Sturmian bounds for Be₂H₃¹⁰⁺ as a piece of the body-centred cubic lattice

Nuclei 1–5, of charges 1, 1, 4, 4, 1, are fixed at (0,0,0), (0,0,2), (1,1,1), (1,1,3) and (2,2,4), in units of 0.5/√3. An electron in ℝ³, at distances r₁, …, r₅ from them, has H = −½Δ − 1/r₁ − 1/r₂ − 4/r₃ − 4/r₄ − 1/r₅ in atomic units. We enclose its ground energy E.

Bounds are rounded outwards (lower ones down, upper ones up), and the ratios Mv/v up for E's lower bound and down for its upper one. Gaps and percentages of −E come from the printed bounds.

The point group is Cs, and no two sites are equivalent. The table gives the distances Rᵢⱼ, the potential of the other charges Zⱼ, and ⟨H⟩ (rounded up) in each nucleus's own 1s orbital. Distances, overlaps and matrices are shown rounded, but used unrounded.
site | to 1 | to 2 | to 3 | to 4 | to 5 | Σ Zⱼ/Rᵢⱼ | 1s energy
1 | 0 | 0.577 | 0.5 | 0.957 | 1.41 | 14.6 | −8.53
2 | 0.577 | 0 | 0.5 | 0.5 | 1 | 18.7 | −9.27
3 | 0.5 | 0.5 | 0 | 0.577 | 0.957 | 12.0 | −19.5
4 | 0.957 | 0.5 | 0.577 | 0 | 0.5 | 12.0 | −19.5
5 | 1.41 | 1 | 0.957 | 0.5 | 0 | 13.9 | −8.39
Site 3 gives E ≤ −19.5, and merging all 11 units of charge gives E ≥ −60.5.

In the inner product of −½Δ + k²/2, k/rᵢ = Σₙ Pᵢₙ/n, where Pᵢₙ projects on the n² Sturmians of shell n about site i (hydrogen orbitals, all with exponent k). So H ≥ −k²/2 exactly when K = Σ ZᵢPᵢₙ/n is at most k (Birman–Schwinger). Past shell N, replacing 1/n by 1/(N+1) raises K and gives a lower bound on E, while replacing it by 0 gives an upper bound. As Σₙ Pᵢₙ = 1, either leaves a finite matrix.

For N = 1, K ≤ 5.5 + ½Σ ZᵢPᵢ₁, and that sum's nonzero eigenvalues are those of Mᵢⱼ = S(Rᵢⱼ)Zⱼ, with the overlap S(R) = (1+kR)e^(−kR). For a positive v, the top one lies between the least and greatest (Mv)ᵢ/vᵢ (Collatz–Wielandt). At k = 7.8, S(0.5) = 0.099, S(0.577) = 0.061, S(0.957) = 0.0048, S(1) = 0.0036 and the rest are under 0.0005. Here are M and a v:
M | 1 | 2 | 3 | 4 | 5 | v | Mv/v
1 | 1 | 0.061 | 0.397 | 0.019 | <0.001 | 1 | 1.478
2 | 0.061 | 1 | 0.397 | 0.397 | 0.004 | 1 | 1.859
3 | 0.099 | 0.099 | 4 | 0.244 | 0.005 | 1 | 4.447
4 | 0.005 | 0.099 | 0.244 | 4 | 0.099 | 1 | 4.447
5 | <0.001 | 0.004 | 0.019 | 0.397 | 1 | 1 | 1.420
So K ≤ 5.5 + 4.447/2 ≤ 7.8, and E ≥ −30.42.
For the upper bound, K ≥ Σ ZᵢPᵢ₁. At k = 5, S(0.5) = 0.287, S(0.577) = 0.217, S(0.957) = 0.048, S(1) = 0.040 and S(1.41) = 0.0069. Here are M and a v:
M | 1 | 2 | 3 | 4 | 5 | v | Mv/v
1 | 1 | 0.217 | 1.149 | 0.193 | 0.007 | 1 | 6.808
2 | 0.217 | 1 | 1.149 | 1.149 | 0.040 | 2 | 5.725
3 | 0.287 | 0.287 | 4 | 0.867 | 0.048 | 4 | 5.094
4 | 0.048 | 0.287 | 0.867 | 4 | 0.287 | 4 | 5.094
5 | 0.007 | 0.040 | 0.193 | 1.149 | 1 | 1 | 6.456
So K reaches 5.094 ≥ 5, and E ≤ −12.5.

More shells, with k tuned, give these bounds in interval arithmetic. Only functions invariant under Cs are needed, as the ground state is positive.
N | functions | tail 11/(N+1) | lower | upper | gap/(−E) | time
1 | 5 | 11/2 | −29.3 | −12.9 | 76% | 20 ms
2 | 20 | 11/3 | −23.4 | −17.5 | 27% | 20 ms
3 | 50 | 11/4 | −22.3 | −20.2 | 9.7% | 20 ms
4 | 100 | 11/5 | −21.90 | −21.04 | 4.0% | 30 ms
6 | 280 | 11/7 | −21.72 | −21.43 | 1.3% | 60 ms
8 | 600 | 11/9 | −21.67 | −21.52 | 0.69% | 0.3 s
12 | 1820 | 11/13 | −21.631 | −21.583 | 0.22% | 2.9 s
From N = 8 to 12 the gap falls like N^−2.8. The upper bound passes site 3's −19.5 by N = 3. An uncertified Ritz calculation in 287 Gaussians gives −21.612.

A cut only misprices the weight beyond it. Here, uncertified, are the N = 12 trial state's weights ⟨Pᵢₙ⟩ in percent, the Gaussians' ⟨1/rᵢ⟩ = −∂E/∂Zᵢ, and the same derivative of the N = 2 lower bound.
site | n=1 | 2 | 3 | 4 | 5 | n>5 | ⟨1/rᵢ⟩ | at N=2
1 | 3.1 | 18.1 | 34.2 | 23.3 | 8.8 | 12.5 | 1.51 | 2.02
2 | 14.6 | 43.1 | 30.0 | 4.1 | 2.9 | 5.3 | 2.24 | 2.45
3 | 48.2 | 26.6 | 15.3 | 4.6 | 1.9 | 3.4 | 3.19 | 3.87
4 | 47.3 | 26.5 | 16.0 | 4.9 | 1.9 | 3.4 | 3.16 | 3.84
5 | 2.3 | 15.1 | 32.5 | 26.1 | 10.7 | 13.3 | 1.44 | 1.99
So ⟨−½Δ⟩ ≈ −21.61 + 1.51 + 2.24 + 4×3.19 + 4×3.16 + 1.44 ≈ 9.0. Cutting only some sites from 8 shells to 2 drops the lower bound from −21.67 to −22.05 for {4} (1.8% of −E), −22.04 for {3} (1.7%), −21.99 for {5} (1.5%), −21.96 for {1} (1.3%) and −21.77 for {2} (0.46%).

Multiplying every length by t, at N = 8, with the nuclear repulsion U ≥ 71.50/t:
t | E | gap/(−E) | E + U at least
0.25 | [−42.391, −42.356] | 0.083% | 243
0.5 | [−31.562, −31.501] | 0.19% | 111
0.75 | [−25.506, −25.414] | 0.36% | 69.8
1 | [−21.67, −21.52] | 0.70% | 49.8
1.25 | [−19.03, −18.84] | 1.0% | 38.1
1.5 | [−17.15, −16.88] | 1.6% | 30.5
2 | [−14.72, −14.24] | 3.4% | 21.0
E rises with t (Lieb–Simon), so each row's lower bound holds out to the next, starting from −60.5 at t = 0. That keeps E + U above Be³⁺'s −8 for all t ≤ 2.